Magnetization steps of spins 1 on a 13-site fragment of the triangular lattice

All 13 sites have spin s = 1. H = Σ J Sᵢ·Sⱼ over 20 bonds:
J = 1 on the path 5–6–…–9, 1–2, 1–5, 2–5, 2–6, 3–4, 3–8, 3–9, 4–9, 5–10, 5–11, 6–11, 8–12, 9–12, 9–13, 10–11, 12–13
Bound the lowest energy E(S) of each total spin. With M the total Sᶻ, which M are provably the ground state's in H − hM?

Bounds on E(S) are rounded outwards (lower ones down, upper ones up), and the largest ε is rounded up. Gaps, steps and percentages come from the printed numbers.

The polarized state has E(13) = 20×1 = 20. A magnon Σ uᵢS⁻ᵢ lowers this by ε if εuᵢ = Σⱼ J sⱼ(uᵢ − uⱼ). Here Σⱼ J sⱼ is 2 on {1,4,7,10,13}, 3 on {2,3,11,12}, 5 on {5,9} and 4 on {6,8}, which leads to ε(ε² − 5ε + 5)²(ε⁴ − 14ε³ + 63ε² − 92ε + 11)(ε⁴ − 16ε³ + 89ε² − 198ε + 143) = 0. The largest ε is the top root of ε⁴ − 16ε³ + 89ε² − 198ε + 143, just under 6.1221. With each spin split into 2s spins 1/2, magnons are bosons whose hard cores and SᶻSᶻ repulsion (J > 0) only raise the energy, so E(13 − k) ≥ 20 − 6.1221k, and ε is the saturation field.

For S = 9, split H − (26/5)M into solvable pieces, whose minima add up to a lower bound. S(A) sums the spins on the sites A, and a ⊗ b → c gives the sizes of two spins and of their sum. M′ is a piece's own M:
  (11/15) S₁·S₂ − (22/15)M′ is least at 1 ⊗ 1 → 1: (11/15)×(−1) − (22/15)×1 = −11/5; likewise S₃·S₄, S₁₀·S₁₁ and S₁₂·S₁₃
  (2/5) S₆·S₇ − (4/5)M′ is least at 1 ⊗ 1 → 1: (2/5)×(−1) − (4/5)×1 = −6/5; likewise S₇·S₈
  (4/15) S₅·S(1,10) − (11/15)M′ is least at 1 ⊗ 2 → 2: (4/15)×(−1) − (11/15)×2 = −26/15; likewise S₉·S(4,13)
  (7/30) S₅·S(1,2,10) − (7/10)M′ is least at 1 ⊗ 3 → 2: (7/30)×(−4) − (7/10)×2 = −7/3; likewise S₅·S(1,10,11), S₉·S(3,4,13) and S₉·S(4,12,13)
  (3/10) S₆·S(2,7) − (9/10)M′ is least at 1 ⊗ 2 → 2: (3/10)×(−1) − (9/10)×2 = −21/10; likewise S₆·S(7,11), S₈·S(3,7) and S₈·S(7,12)
  (1/5) S₆·S(2,11) − (3/5)M′ is least at 1 ⊗ 2 → 2: (1/5)×(−1) − (3/5)×2 = −7/5; likewise S₈·S(3,12)
  (2/15) S(1,2,5)² − (8/15)M′ is least at spin 1: (2/15)×2 − (8/15)×1 = −4/15; likewise S(3,4,9)², S(5,10,11)² and S(9,12,13)²
  (1/4) S(2,5,6)² − M′ is least at spin 1: (1/4)×2 − 1×1 = −1/2; likewise S(3,8,9)², S(5,6,11)² and S(8,9,12)²
Bonds in several pieces get their full J: 11/15 + 4/15 = 1 on 1–2; 2×4/15 + 2×7/30 = 1 on 1–5; 1/2 + 4/15 + 7/30 = 1 on 2–5; 1/2 + 3/10 + 1/5 = 1 on 2–6; 2×1/2 = 1 on 5–6; 2/5 + 2×3/10 = 1 on 6–7 (and bonds equivalent by symmetry). The pieces' fields total 22/15 + 11/15 + 2×7/10 + 8/15 = 62/15 on 1, 4, 10, 13; 22/15 + 1 + 9/10 + 7/10 + 3/5 + 8/15 = 26/5 on 2, 3, 11, 12; 2×1 + 11/15 + 2×7/10 + 2×8/15 = 26/5 on 5, 9; 2×1 + 2×9/10 + 4/5 + 3/5 = 26/5 on 6, 8; 4×9/10 + 2×4/5 = 26/5 on 7. The field missing on single spins costs at most 4×(16/15)×1 = 64/15. Subtract the squares' s(s+1) terms, 46/5. The sum is −4×11/5 − 2×6/5 − 2×26/15 − 4×7/3 − 4×21/10 − 2×7/5 − 4×4/15 − 4×1/2 − 64/15 − 46/5 = −776/15, so at M = S, E(S) ≥ −776/15 + (26/5)S.

A moment bound minimizes ⟨H⟩ requiring only ⟨O†O⟩ ≥ 0 for spin polynomials O of a given degree (at degree 3, scalars and vectors on connected sites), and that S² acts as S(S+1) in the moments used. From degree 2 it also uses two facts about a sector's lowest state: ⟨[H, Sᵢ·Sⱼ×Sₖ]⟩ = 0, and ⟨[O, [H, O]]⟩ ≥ 0 for O = Σ c Sᵢ·Sⱼ. At S = 9 the sizes are 23 (<0.1 s), 632 (0.9 s) and 1979 (5 s) moments. Certified bounds on E(S), with the pieces retuned for each S:
S | multiplets | magnons ≥ | pieces ≥ | degree 1 ≥ | degree 2 ≥ | degree 3 ≥ | trial ≤
12 | 12 | 13.877 | 13.076 | −1.545 | 13.613 | 13.877 | 13.878
11 | 78 | 7.755 | 6.153 | −6.385 | 7.752 | 7.823 | 7.826
10 | 351 | 1.633 | 0.285 | −10.451 | 2.425 | 2.700 | 2.736
9 | 1209 | −4.489 | −4.934 | −13.825 | −2.341 | −2.249 | −2.242
8 | 3354 | −10.611 | −9.556 | −16.583 | −6.276 | −6.040 | −6.006
7 | 7722 | −16.733 | −13.500 | −18.810 | −9.452 | −9.202 | −9.149
6 | 15,015 | −22.855 | −16.500 | −20.589 | −11.985 | −11.683 | −11.568
5 | 24,882 | −28.977 | −19.250 | −21.987 | −13.919 | −13.614 | −13.506
4 | 35,178 | −35.099 | −21.000 | −23.050 | −15.352 | −15.004 | −14.828
3 | 42,042 | −41.221 | −22.000 | −23.807 | −16.436 | −16.088 | −15.914
2 | 41,262 | −47.344 | −22.000 | −24.276 | −17.206 | −16.884 | −16.730
1 | 30,537 | −53.466 | −22.000 | −24.463 | −17.663 | −17.373 | −17.322
0 | 11,298 | −59.588 | −22.000 | −24.450 | −17.749 | −17.293 | −17.203

Relative to the spectrum's width, about 20 + 17.322 = 37.322, the worst gaps to the trial energies are 114% for magnons (at S = 0), 17% for pieces (at S = 4), 41% for degree 1 (at S = 12), 1.5% for degree 2 (at S = 0) and 0.47% for degree 3 (at S = 4).

M = S is lowest wherever its trial energy − hS is below the lower bound − hS′ of every other spin S′. That proves these steps below saturation:
  M = 1 between h = 0 and −16.884 + 17.322 = 0.438
  M = 5 between h = −13.506 + 15.004 = 1.498 and −11.683 + 13.506 = 1.823
  M = 6 between h = −11.568 + 13.614 = 2.046 and −9.202 + 11.568 = 2.366
  M = 7 between h = −9.149 + 11.683 = 2.534 and −6.04 + 9.149 = 3.109
  M = 8 between h = −6.006 + 9.202 = 3.196 and −2.249 + 6.006 = 3.757
  M = 9 between h = −2.242 + 6.04 = 3.798 and 2.7 + 2.242 = 4.942
  M = 10 between h = 2.736 + 2.249 = 4.985 and 7.823 − 2.736 = 5.087
  M = 11 between h = 7.826 − 2.7 = 5.126 and 13.877 − 7.826 = 6.051
  M = 12 between h = 13.878 − 7.823 = 6.055 and 20 − 13.878 = 6.122
The widest of these, at 9/13 of the full M, spans 19% of the saturation field. With the upper and lower bounds swapped, the same test shows that S = 0 is never lowest at any h ≥ 0. The table leaves M = 2, 3 and 4 undecided.